Frustrating spins 1 on a 7-site fragment of the face-centred cubic lattice

All 7 sites have spin s = 1. H = Σ J Sᵢ·Sⱼ over 11 bonds:
J = 1 on 1–3, 2–3, 2–4, 3–5, 3–7, 4–7, 5–6, 6–7
J = x on 3–4, 3–6, 4–6
As x rises from 0, bound the first point x* at which the ground state's total spin changes.

Bounds are rounded outwards (lower ones down, upper ones up), and the intercepts and slopes of the states' lines are rounded up. Percentages come from the printed bounds.

Write H = A + xB. For x ≤ 0, Lieb–Mattis applies to the sublattices {1,2,5,7} and {3,4,6}, of spins 4×1 = 4 and 3×1 = 3, so S = 1. Let E be the lowest energy with S = 1, and F that of the other 7 sectors. Certified diagonalization (<0.1 s) gives, at x = 0:
S | multiplets | energy ≥ | slope ⟨B⟩ ≤
0 | 36 | −9.374 | 2.658
1 | 91 | −10.531 | 2.683
2 | 105 | −9.469 | 2.578
3 | 84 | −7.762 | 2.391
4 | 49 | −5.318 | 2.161
The 3 sectors left out have energy ≥ −2.000.

Split B into solvable pieces, with S(…) summing spins:
  0.5 S(3,4,6)² ≥ 0
Subtract the squares' s(s+1) terms, 1.5×2 = 3. So B ≥ −3. By Weyl, F ≥ −9.469 − 3x while E's state at x = 0 gives E ≤ −10.53 + 2.683x, so x* ≥ 1.061/5.683 ≥ 0.186.

E and F are concave, so they lie above their chords and below their states' lines ⟨A⟩ + x⟨B⟩. The spin holds while one of E's lines is under F's chords, and has changed once one of F's lines is under E's chords. A coarse scan first finds the spin changed at x = 1, so start there.
x = 1: E ≥ −8.456 with line −9.241 + 0.786x, and F ≥ −8.585 (S = 2) with line −7.875 − 0.708x.
  −10.53 + 2.683x minus F's chord is −1.061 at 0 and 0.738 at 1, so x* ≥ 1×1.061/1.799 ≥ 0.58.
  −7.875 − 0.708x minus E's chord is 2.656 at 0 and −0.127 at 1, so x* ≤ 1×2.656/2.783 ≤ 0.96.
x = 0.8: E ≥ −8.693 with line −9.932 + 1.55x, and F ≥ −8.457 (S = 2) with line −7.997 − 0.573x.
  [0, 0.8] is safe: at worst, at 0.8, −8.692 < −8.457.
  −9.241 + 0.786x minus F's chord is −0.1552 at 0.8 and 0.13 at 1, so x* ≥ 0.8 + 0.2×0.1552/0.2852 ≥ 0.908.
  −7.875 − 0.708x minus E's chord is 0.2516 at 0.8 and −0.127 at 1, so x* ≤ 0.8 + 0.2×0.2516/0.3786 ≤ 0.933.
x = 0.95: E ≥ −8.5005 with line −9.4438 + 0.9931x, and F ≥ −8.5498 (S = 2) with line −7.9108 − 0.6725x.
  −9.4438 + 0.9931x minus F's chord is −0.19232 at 0.8 and 0.049445 at 0.95, so x* ≥ 0.8 + 0.15×0.19232/0.241765 ≥ 0.9193.
  −7.9108 − 0.6725x minus E's chord is 0.2442 at 0.8 and −0.049175 at 0.95, so x* ≤ 0.8 + 0.15×0.2442/0.293375 ≤ 0.9249.
x = 0.922: E ≥ −8.5299 with line −9.5493 + 1.1058x, and F ≥ −8.5312 (S = 2) with line −7.9291 − 0.6529x.
  −9.5493 + 1.1058x minus F's chord is −0.20766 at 0.8 and 0.0014476 at 0.922, so x* ≥ 0.8 + 0.122×0.20766/0.2091076 ≥ 0.9211.
  −7.9291 − 0.6529x minus E's chord is 0.24158 at 0.8 and −0.0011738 at 0.922, so x* ≤ 0.8 + 0.122×0.24158/0.2427538 ≤ 0.9215.

So 0.9211 ≤ x* ≤ 0.9215. The width is 0.043% of the lower end, and Weyl's bound reached 20% of that end. To first order in x, S = 3 would cross at (−7.762 + 10.531)/(2.683 − 2.391) ≈ 9.48. Classical spins start to cant near 0.500. Further diagonalization finds a ground state with S = 2 at x = 0.924, 1, 1.5 and 2; S = 3 at x = 3 and 5; S = 0 at x = 10.